Frustration among seven commuting Pauli strings on three qubits

Each site has a spin ½ with Pauli matrices X, Y, Z, and a string is a product of these. Using the relations among its commuting terms, find the lowest eigenvalue E₀ of
  (a) H = Y₁Y₂ − 3Y₁Y₃ − Y₂Y₃ + 3X₁Z₂Z₃ + Z₁X₂Z₃ − Z₁Z₂X₃ + 3X₁X₂X₃
  (b) H = −2Y₁X₂ + 3Y₁Y₃ − 5X₂Y₃ − 5X₁Z₂Z₃ − 4Z₁Y₂Z₃ − 2X₁Y₂X₃ − 2Z₁Z₂X₃
  (c) H = −Y₁Y₂ + 2Y₁X₃ − 2Y₂X₃ − X₁Z₂Z₃ + X₁X₂Y₃ − 2Z₁Z₂Y₃ − Z₁X₂Z₃
  (d) H = −Y₁X₂ − 2Y₁Y₃ − 2X₂Y₃ − 2X₁Y₂X₃ + 2X₁Z₂Z₃ + Z₁Y₂Z₃ − 2Z₁Z₂X₃

(a) Give each string the sign that H favours: g₁ = −Y₁Y₂, g₂ = Y₁Y₃, g₃ = Y₂Y₃, g₄ = −X₁Z₂Z₃, g₅ = −Z₁X₂Z₃, g₆ = Z₁Z₂X₃, g₇ = −X₁X₂X₃. With the projectors uₖ = (1 − gₖ)/2,
  H = −13 + 2u₁ + 6u₂ + 2u₃ + 6u₄ + 2u₅ + 2u₆ + 6u₇.

Where a product is −1, at least one factor is −1. Among the frustrated products are
  g₂g₄g₆ = (−Z₁Z₂X₃)(Z₁Z₂X₃) = −1, so u₂ + u₄ + u₆ ≥ 1
  g₂g₅g₇ = (X₁X₂X₃)(−X₁X₂X₃) = −1, so u₂ + u₅ + u₇ ≥ 1
  g₃g₄g₇ = (X₁X₂X₃)(−X₁X₂X₃) = −1, so u₃ + u₄ + u₇ ≥ 1
With weights 2, 2 and 2 they add up to 4u₂ + 2u₃ + 4u₄ + 2u₅ + 2u₆ + 4u₇ ≥ 6. No coefficient exceeds H's, so E₀ ≥ −13 + 6 = −7.

The strings g₁, g₂ and g₄ are independent, so some state has g₁ = g₂ = g₄ = 1. In it
  g₃ = −g₁g₂ = −1
  g₅ = −g₁g₄ = −1
  g₆ = −g₂g₄ = −1
  g₇ = g₁g₂g₄ = 1
It pays for g₃, g₅ and g₆, and has energy −13 + 2 + 2 + 2 = −7. The bounds meet, so E₀ = −7.

(b) Let g₁ = Y₁X₂, g₂ = −Y₁Y₃, g₃ = X₂Y₃, g₄ = X₁Z₂Z₃, g₅ = Z₁Y₂Z₃, g₆ = X₁Y₂X₃, g₇ = Z₁Z₂X₃. Then
  H = −23 + 4u₁ + 6u₂ + 10u₃ + 10u₄ + 8u₅ + 4u₆ + 4u₇.

Among the frustrated products are
  g₁g₂g₃ = (−X₂Y₃)(X₂Y₃) = −1, so u₁ + u₂ + u₃ ≥ 1
  g₁g₄g₅ = (−Z₁Y₂Z₃)(Z₁Y₂Z₃) = −1, so u₁ + u₄ + u₅ ≥ 1
  g₂g₄g₇ = (−Z₁Z₂X₃)(Z₁Z₂X₃) = −1, so u₂ + u₄ + u₇ ≥ 1
With weights 2, 2 and 4 they add up to 4u₁ + 6u₂ + 2u₃ + 6u₄ + 2u₅ + 4u₇ ≥ 8, so E₀ ≥ −23 + 8 = −15.

The strings g₁, g₂ and g₄ are independent, so some state has g₁ = −1, g₂ = g₄ = 1. In it
  g₃ = −g₁g₂ = 1
  g₅ = −g₁g₄ = 1
  g₆ = −g₁g₂g₄ = 1
  g₇ = −g₂g₄ = −1
It pays for g₁ and g₇, and has energy −23 + 4 + 4 = −15. The bounds meet, so E₀ = −15.

(c) Let g₁ = Y₁Y₂, g₂ = −Y₁X₃, g₃ = Y₂X₃, g₄ = X₁Z₂Z₃, g₅ = −X₁X₂Y₃, g₆ = Z₁Z₂Y₃, g₇ = Z₁X₂Z₃. Then
  H = −10 + 2u₁ + 4u₂ + 4u₃ + 2u₄ + 2u₅ + 4u₆ + 2u₇.

Among the frustrated products are
  g₁g₂g₃ = (−Y₂X₃)(Y₂X₃) = −1, so u₁ + u₂ + u₃ ≥ 1
  g₃g₆g₇ = (−Z₁X₂Z₃)(Z₁X₂Z₃) = −1, so u₃ + u₆ + u₇ ≥ 1
With weights 2 and 2 they add up to 2u₁ + 2u₂ + 4u₃ + 2u₆ + 2u₇ ≥ 4, so E₀ ≥ −10 + 4 = −6.

The strings g₁, g₂ and g₄ are independent, so some state has g₁ = g₂ = g₄ = 1. In it
  g₃ = −g₁g₂ = −1
  g₅ = g₁g₂g₄ = 1
  g₆ = g₂g₄ = 1
  g₇ = g₁g₄ = 1
It pays for g₃, and has energy −10 + 4 = −6. The bounds meet, so E₀ = −6.

(d) Let g₁ = Y₁X₂, g₂ = Y₁Y₃, g₃ = X₂Y₃, g₄ = X₁Y₂X₃, g₅ = −X₁Z₂Z₃, g₆ = −Z₁Y₂Z₃, g₇ = Z₁Z₂X₃. Then
  H = −12 + 2u₁ + 4u₂ + 4u₃ + 4u₄ + 4u₅ + 2u₆ + 4u₇.

Among the frustrated products are
  g₁g₅g₆ = (Z₁Y₂Z₃)(−Z₁Y₂Z₃) = −1, so u₁ + u₅ + u₆ ≥ 1
  g₃g₄g₅ = (X₁Z₂Z₃)(−X₁Z₂Z₃) = −1, so u₃ + u₄ + u₅ ≥ 1
With weights 2 and 2 they add up to 2u₁ + 2u₃ + 2u₄ + 4u₅ + 2u₆ ≥ 4, so E₀ ≥ −12 + 4 = −8.

The strings g₁, g₂ and g₄ are independent, so some state has g₁ = g₂ = g₄ = 1. In it
  g₃ = g₁g₂ = 1
  g₅ = −g₁g₂g₄ = −1
  g₆ = g₂g₄ = 1
  g₇ = g₁g₄ = 1
It pays for g₅, and has energy −12 + 4 = −8. The bounds meet, so E₀ = −8.